Temple–Kato bounds from the top down for a hindered plane rotor

(a) A plane rotor has H = −d²/dθ² + V with V = −2 cos 2θ + (1/10) cos 4θ, on 2π-periodic functions and in units of its rotational constant. E₀ < E₁ < … are its levels among states even in θ. Starting from a crude lower bound on E₂, enclose E₁ and then E₀.
(b) As in (a), with V = −2 cos 2θ + (1/2) cos 4θ.
(c) As in (a), with V = −2 cos 2θ + cos 4θ.

Bounds are rounded outwards (lower ones down, upper ones up), and energy variances are rounded up. Gaps and percentages come from the rounded numbers as printed.

(a) With c = cos θ ∈ [−1, 1], V = 4c⁴/5 − 24c²/5 + 21/10.

Without V, level n is n². Since
  V + 19/10 = 4c⁴/5 − 24c²/5 + 4 = (1 − c²)(4 − 4c²/5) ≥ 0
min–max gives E₂ ≥ 4 − 19/10 = 21/10.

Write η for a state's mean energy and σ² for its variance. For χ = c + 3c³/5, Hχ = 12c⁷/25 − 52c⁵/25 + 93c³/50 − c/2. Averaging over the normalized measure, ⟨cⁿ⁺²⟩/⟨cⁿ⟩ = (n + 1)/(n + 2) and odd moments vanish, so ⟨c²⟩ = 1/2, ⟨c⁴⟩ = 3/8, ⟨c⁶⟩ = 5/16, ⟨c⁸⟩ = 35/128, ⟨c¹⁰⟩ = 63/256, ⟨c¹²⟩ = 231/1024 and ⟨c¹⁴⟩ = 429/2048. Then
  ‖χ‖² = ⟨9c⁶/25 + 6c⁴/5 + c²⟩ = 9/80 + 9/20 + 1/2 = 17/16
  (χ, Hχ) = ⟨36c¹⁰/125 − 96c⁸/125 − 241c⁶/250 + 39c⁴/25 − c²/2⟩ = 567/8000 − 21/100 − 241/800 + 117/200 − 1/4 = −843/8000
  ‖Hχ‖² = ⟨144c¹⁴/625 − 1248c¹²/625 + 764c¹⁰/125 − 5136c⁸/625 + 13849c⁶/2500 − 93c⁴/50 + c²/4⟩ = 3861/80000 − 9009/20000 + 12033/8000 − 2247/1000 + 13849/8000 − 279/400 + 1/8 = 217/16000
so η₁ = (−843/8000)/(17/16) = −843/8500 and σ₁² = (217/16000)/(17/16) − (843/8500)² < 0.00293. As (H − E₁)(H − 21/10) ≥ 0, E₁ ≥ −843/8500 − 0.00293/(21/10 + 843/8500) > −0.1006.

Now E₁ ≥ −11/100 serves in Temple's inequality for the lowest level. For ψ = 1 + 4c²/3, Hψ = 16c⁶/15 − 28c⁴/5 + 10c²/3 − 17/30. With the same moments,
  ‖ψ‖² = ⟨16c⁴/9 + 8c²/3 + 1⟩ = 2/3 + 4/3 + 1 = 3
  (ψ, Hψ) = ⟨64c⁸/45 − 32c⁶/5 − 52c⁴/45 + 116c²/45 − 17/30⟩ = 7/18 − 2 − 13/30 + 58/45 − 17/30 = −119/90
  ‖Hψ‖² = ⟨256c¹²/225 − 896c¹⁰/75 + 8656c⁸/225 − 8672c⁶/225 + 3928c⁴/225 − 34c²/9 + 289/900⟩ = 77/300 − 147/50 + 3787/360 − 542/45 + 491/75 − 17/9 + 289/900 = 1387/1800
so η = (−119/90)/3 = −119/270 and σ² = (1387/1800)/3 − (119/270)² < 0.0626. Thus E₀ ≥ −119/270 − 0.0626/(−11/100 + 119/270) > −0.6301.

Since E₀ ≤ −119/270, also (H + 119/270)(H − E₁) ≥ 0, and χ gives Kato's E₁ ≤ −843/8500 + 0.00293/(−843/8500 + 119/270) < −0.0905.

So −0.6301 ≤ E₀ ≤ −0.4407, a gap of 13% of the zero-point energy (1.45). Numerically (uncertified) E₀ ≈ −0.44827. On the same scale the lower bound misses it by 13%, and the upper by 0.52%. The interval −0.1006 ≤ E₁ ≤ −0.0905, around the numerical −0.09930, is 2.9% of the numerical spacing.

(b) With c = cos θ ∈ [−1, 1], V = 4c⁴ − 8c² + 5/2.

Without V, level n is n². Since
  V + 3/2 = 4c⁴ − 8c² + 4 = 4(1 − c²)² ≥ 0
min–max gives E₂ ≥ 4 − 3/2 = 5/2.

For χ = c + c³/2, Hχ = 2c⁷ − 9c³/4 + c/2. Averaging over the normalized measure, ⟨cⁿ⁺²⟩/⟨cⁿ⟩ = (n + 1)/(n + 2) and odd moments vanish, so ⟨c²⟩ = 1/2, ⟨c⁴⟩ = 3/8, ⟨c⁶⟩ = 5/16, ⟨c⁸⟩ = 35/128, ⟨c¹⁰⟩ = 63/256 and ⟨c¹⁴⟩ = 429/2048. Then
  ‖χ‖² = ⟨c⁶/4 + c⁴ + c²⟩ = 5/64 + 3/8 + 1/2 = 61/64
  (χ, Hχ) = ⟨c¹⁰ + 2c⁸ − 9c⁶/8 − 2c⁴ + c²/2⟩ = 63/256 + 35/64 − 45/128 − 3/4 + 1/4 = −15/256
  ‖Hχ‖² = ⟨4c¹⁴ − 9c¹⁰ + 2c⁸ + 81c⁶/16 − 9c⁴/4 + c²/4⟩ = 429/512 − 567/256 + 35/64 + 405/256 − 27/32 + 1/8 = 17/512
so η₁ = (−15/256)/(61/64) = −15/244 and σ₁² = (17/512)/(61/64) − (15/244)² < 0.0311. As (H − E₁)(H − 5/2) ≥ 0, E₁ ≥ −15/244 − 0.0311/(5/2 + 15/244) > −0.07362.

Now E₁ ≥ −1/12 serves in Temple's inequality for the lowest level. For ψ = 1 + 3c²/2, Hψ = 6c⁶ − 8c⁴ + 7c²/4 − 1/2. With ⟨c¹²⟩ = 231/1024 as well,
  ‖ψ‖² = ⟨9c⁴/4 + 3c² + 1⟩ = 27/32 + 3/2 + 1 = 107/32
  (ψ, Hψ) = ⟨9c⁸ − 6c⁶ − 43c⁴/8 + c² − 1/2⟩ = 315/128 − 15/8 − 129/64 + 1/2 − 1/2 = −183/128
  ‖Hψ‖² = ⟨36c¹² − 96c¹⁰ + 85c⁸ − 34c⁶ + 177c⁴/16 − 7c²/4 + 1/4⟩ = 2079/256 − 189/8 + 2975/128 − 85/8 + 531/128 − 7/8 + 1/4 = 163/256
so η = (−183/128)/(107/32) = −183/428 and σ² = (163/256)/(107/32) − (183/428)² < 0.00761. Thus E₀ ≥ −183/428 − 0.00761/(−1/12 + 183/428) > −0.44968.

Since E₀ ≤ −183/428, also (H + 183/428)(H − E₁) ≥ 0, and χ gives Kato's E₁ ≤ −15/244 + 0.0311/(−15/244 + 183/428) < 0.02348.

So −0.44968 ≤ E₀ ≤ −0.42757, a gap of 2.1% of the zero-point energy (1.07). Numerically (uncertified) E₀ ≈ −0.427876. On the same scale the lower bound misses it by 2.0%, and the upper by 0.029%. The interval −0.07362 ≤ E₁ ≤ 0.02348, around the numerical −0.063200, is 27% of the numerical spacing.

(c) With c = cos θ ∈ [−1, 1], V = 8c⁴ − 12c² + 3.

Without V, level n is n². Since
  V + 3/2 = 8c⁴ − 12c² + 9/2 = 8(c² − 3/4)² ≥ 0
min–max gives E₂ ≥ 4 − 3/2 = 5/2.

For χ = c + c³/2, Hχ = 4c⁷ + 2c⁵ − 6c³ + c. Averaging over the normalized measure, ⟨cⁿ⁺²⟩/⟨cⁿ⟩ = (n + 1)/(n + 2) and odd moments vanish, so ⟨c²⟩ = 1/2, ⟨c⁴⟩ = 3/8, ⟨c⁶⟩ = 5/16, ⟨c⁸⟩ = 35/128, ⟨c¹⁰⟩ = 63/256, ⟨c¹²⟩ = 231/1024 and ⟨c¹⁴⟩ = 429/2048. Then
  ‖χ‖² = ⟨c⁶/4 + c⁴ + c²⟩ = 5/64 + 3/8 + 1/2 = 61/64
  (χ, Hχ) = ⟨2c¹⁰ + 5c⁸ − c⁶ − 11c⁴/2 + c²⟩ = 63/128 + 175/128 − 5/16 − 33/16 + 1/2 = −1/64
  ‖Hχ‖² = ⟨16c¹⁴ + 16c¹² − 44c¹⁰ − 16c⁸ + 40c⁶ − 12c⁴ + c²⟩ = 429/128 + 231/64 − 693/64 − 35/8 + 25/2 − 9/2 + 1/2 = 33/128
so η₁ = (−1/64)/(61/64) = −1/61 and σ₁² = (33/128)/(61/64) − (1/61)² = 2011/7442. As (H − E₁)(H − 5/2) ≥ 0, E₁ ≥ −1/61 − (2011/7442)/(5/2 + 1/61) = −38/307 > −0.124.

Now E₁ ≥ −1/8 serves in Temple's inequality for the lowest level. For ψ = 1 + 2c² − 2c⁴/3, Hψ = −16c⁸/3 + 24c⁶ − 86c⁴/3 + 10c² − 1. With ⟨c¹⁶⟩ = 6435/32768 as well,
  ‖ψ‖² = ⟨4c⁸/9 − 8c⁶/3 + 8c⁴/3 + 4c² + 1⟩ = 35/288 − 5/6 + 1 + 2 + 1 = 947/288
  (ψ, Hψ) = ⟨32c¹²/9 − 80c¹⁰/3 + 556c⁸/9 − 40c⁶ − 8c⁴ + 8c² − 1⟩ = 77/96 − 105/16 + 4865/288 − 25/2 − 3 + 4 − 1 = −197/144
  ‖Hψ‖² = ⟨256c¹⁶/9 − 256c¹⁴ + 7936c¹²/9 − 4448c¹⁰/3 + 11812c⁸/9 − 1864c⁶/3 + 472c⁴/3 − 20c² + 1⟩ = 715/128 − 429/8 + 2387/12 − 2919/8 + 103355/288 − 1165/6 + 59 − 10 + 1 = 815/1152
so η = (−197/144)/(947/288) = −394/947 and σ² = (815/1152)/(947/288) − (394/947)² < 0.0421. Thus E₀ ≥ −394/947 − 0.0421/(−1/8 + 394/947) > −0.561.

Since E₀ ≤ −394/947, also (H + 394/947)(H − E₁) ≥ 0, and χ gives Kato's E₁ ≤ −1/61 + (2011/7442)/(−1/61 + 394/947) = 30463/46174 < 0.660.

So −0.561 ≤ E₀ ≤ −0.416, a gap of 13% of the zero-point energy (1.08). Numerically (uncertified) E₀ ≈ −0.4183. On the same scale the lower bound misses it by 13%, and the upper by 0.21%. The interval −0.124 ≤ E₁ ≤ 0.660, around the numerical −0.0356, is 205% of the numerical spacing.